Testing the textbook uncertainty estimate for a Coulomb-plus-linear potential in two dimensions

(a) A particle in two dimensions has H = −∇² + V with V = 9r − 2/r (ħ²/2m = 1). E₀ is its lowest energy. The kinetic energy here is at least 1/⟨r²⟩. Let C be the minimum over s > 0 of F = 1/s² + V(s). Prove or refute the claim E₀ ≥ C.
(b) E₀ is its lowest energy with angular momentum ℓ = 1. The kinetic energy here is at least 4/⟨r²⟩. Let C be the minimum over s > 0 of F = 4/s² + V(s). The rest is as in (a).
(c) E₀ is its lowest energy with angular momentum ℓ = 2. The kinetic energy here is at least 9/⟨r²⟩. Let C be the minimum over s > 0 of F = 9/s² + V(s). The rest is as in (a).

Bounds, including those on C, are rounded outwards (lower ones down, upper ones up). Gaps and percentages come from the rounded numbers as printed.

(a) The ground state has no node, so work among radial states. Here ∇²ψ = ψ″ + ψ′/r, with weight r.

Jensen's inequality would settle it if V were convex in r², but 9r and −2/r are concave in it. Here F = 9s − 2/s + 1/s², and
  s²(F − 179/40) = 9s³ − 179s²/40 − 2s + 1 = (s − 1/2)²(9s + 3/2) + (121/40)(s − 5/11)² ≥ 0
while F(1/2) = 9/2 − 4 + 4 = 9/2 = 4.5. So C is at most that, and at least 179/40 > 4.47.

The state ψ = e^(−ar) has ⟨rⁿ⁺¹⟩/⟨rⁿ⟩ = (n + 2)/(2a), and kinetic energy a². So ⟨H⟩ = a² + 9/a − 4a, which has a minimum near a = 2.64, and a = 5/2 gives E₀ ≤ 25/4 + 18/5 − 10 = −3/20 = −0.15. That is less than C, so the claim is false.

A valid lower bound. For real W(r), integrating ‖ψ′ + Wψ‖² by parts gives H = A†A + U, with A = d/dr + W and U = V + div W − W², where div W = W′ + W/r (it is enough to treat ψ that vanish near r = 0). As A†A ≥ 0, E₀ ≥ inf U, and a number lies under U if the difference can be written with no negative term. With W = a, U = 9r − a² + (a − 2)/r, and inf U is largest near a = 2.39. For W = 5/2,
  div W = 5/(2r) and W² = 25/4
  U = 9r − 25/4 + 1/(2r)
  r(U + 17/8) = 9r² − 33r/8 + 1/2 = 9(r − 11/48)² + 7/256 ≥ 0
so E₀ ≥ −17/8 > −2.13.

So −2.13 ≤ E₀ ≤ −0.15, a gap of 29% of the kinetic energy (6.77). Numerically (uncertified) E₀ ≈ −0.329. On the same scale the lower bound misses it by 27%, and the upper by 2.6%. C ≈ 4.493 lies above the numerical E₀ by 71% of that scale.

(b) Writing ψ = re^(iθ)f(r) makes f a radial function in 4 dimensions, with ∇²f = f″ + 3f′/r and weight r³.

Jensen's inequality would settle it if V were convex in r², but 9r and −2/r are concave in it. Here F = 9s − 2/s + 4/s², and
  s²(F − 54/5) = 9s³ − 54s²/5 − 2s + 4 = 9s(s − 9/10)² + (27/5)(s − 929/1080)² + 959/216000 ≥ 0
while F(5/6) = 15/2 − 12/5 + 144/25 = 543/50 = 10.86. So C is at most that, and at least 54/5 = 10.8.

The state f = e^(−a²r²/2) has ⟨rⁿ⁺²⟩/⟨rⁿ⟩ = (n + 4)/(2a²) and ⟨r⟩ = 3√π/(4a), and kinetic energy 2a². So ⟨H⟩ = 2a² + 27√π/(4a) − √π·a, which has a minimum near a = 1.60, and a = 3/2 gives E₀ ≤ 9/2 + 9√π/2 − 3√π/2 = 9/2 + 3√π < 9.82. That is less than C, so the claim is false.

A valid lower bound. For real W(r), integrating ‖f′ + Wf‖² by parts gives H = A†A + U, with A = d/dr + W and U = V + div W − W², where div W = W′ + 3W/r (it is enough to treat f that vanish near r = 0). With W = a, U = 9r − a² + (3a − 2)/r, and inf U is largest near a = 2.14. For W = 2,
  div W = 6/r and W² = 4
  U = 9r − 4 + 4/r
  r(U − 8) = 9r² − 12r + 4 = 9(r − 2/3)² ≥ 0
so E₀ ≥ 8.

So 8.00 ≤ E₀ ≤ 9.82, a gap of 35% of the kinetic energy (5.19). Numerically (uncertified) E₀ ≈ 9.650. On the same scale the lower bound misses it by 32%, and the upper by 3.3%. C ≈ 10.812 lies above the numerical E₀ by 22% of that scale.

(c) Writing ψ = r²e^(2iθ)f(r) makes f a radial function in 6 dimensions, with ∇²f = f″ + 5f′/r and weight r⁵.

Jensen's inequality would settle it if V were convex in r², but 9r and −2/r are concave in it. Here F = 9s − 2/s + 9/s², and
  s²(F − 123/8) = 9s³ − 123s²/8 − 2s + 9 = (s − 6/5)²(9s + 373/60) + (1/120)(s − 12/5)² ≥ 0
while F(5/4) = 45/4 − 8/5 + 144/25 = 1541/100 = 15.41. So C is at most that, and at least 123/8 > 15.37.

The state f = e^(−a²r²/2) has ⟨rⁿ⁺²⟩/⟨rⁿ⟩ = (n + 6)/(2a²) and ⟨r⟩ = 15√π/(16a), and kinetic energy 3a². So ⟨H⟩ = 3a² + 135√π/(16a) − 3√π·a/4, which has a minimum near a = 1.43, and a = 3/2 gives E₀ ≤ 27/4 + 45√π/8 − 9√π/8 = 27/4 + 9√π/2 < 14.73. That is less than C, so the claim is false.

A valid lower bound. For real W(r), integrating ‖f′ + Wf‖² by parts gives H = A†A + U, with A = d/dr + W and U = V + div W − W², where div W = W′ + 5W/r (it is enough to treat f that vanish near r = 0). With W = a, U = 9r − a² + (5a − 2)/r, and inf U is largest near a = 2.38. For W = 2,
  div W = 10/r and W² = 4
  U = 9r − 4 + 8/r
  r(U − 103/8) = 9r² − 135r/8 + 8 = 9(r − 15/16)² + 23/256 ≥ 0
so E₀ ≥ 103/8 > 12.87.

So 12.87 ≤ E₀ ≤ 14.73, a gap of 30% of the kinetic energy (6.17). Numerically (uncertified) E₀ ≈ 14.632. On the same scale the lower bound misses it by 29%, and the upper by 1.6%. C ≈ 15.383 lies above the numerical E₀ by 12% of that scale.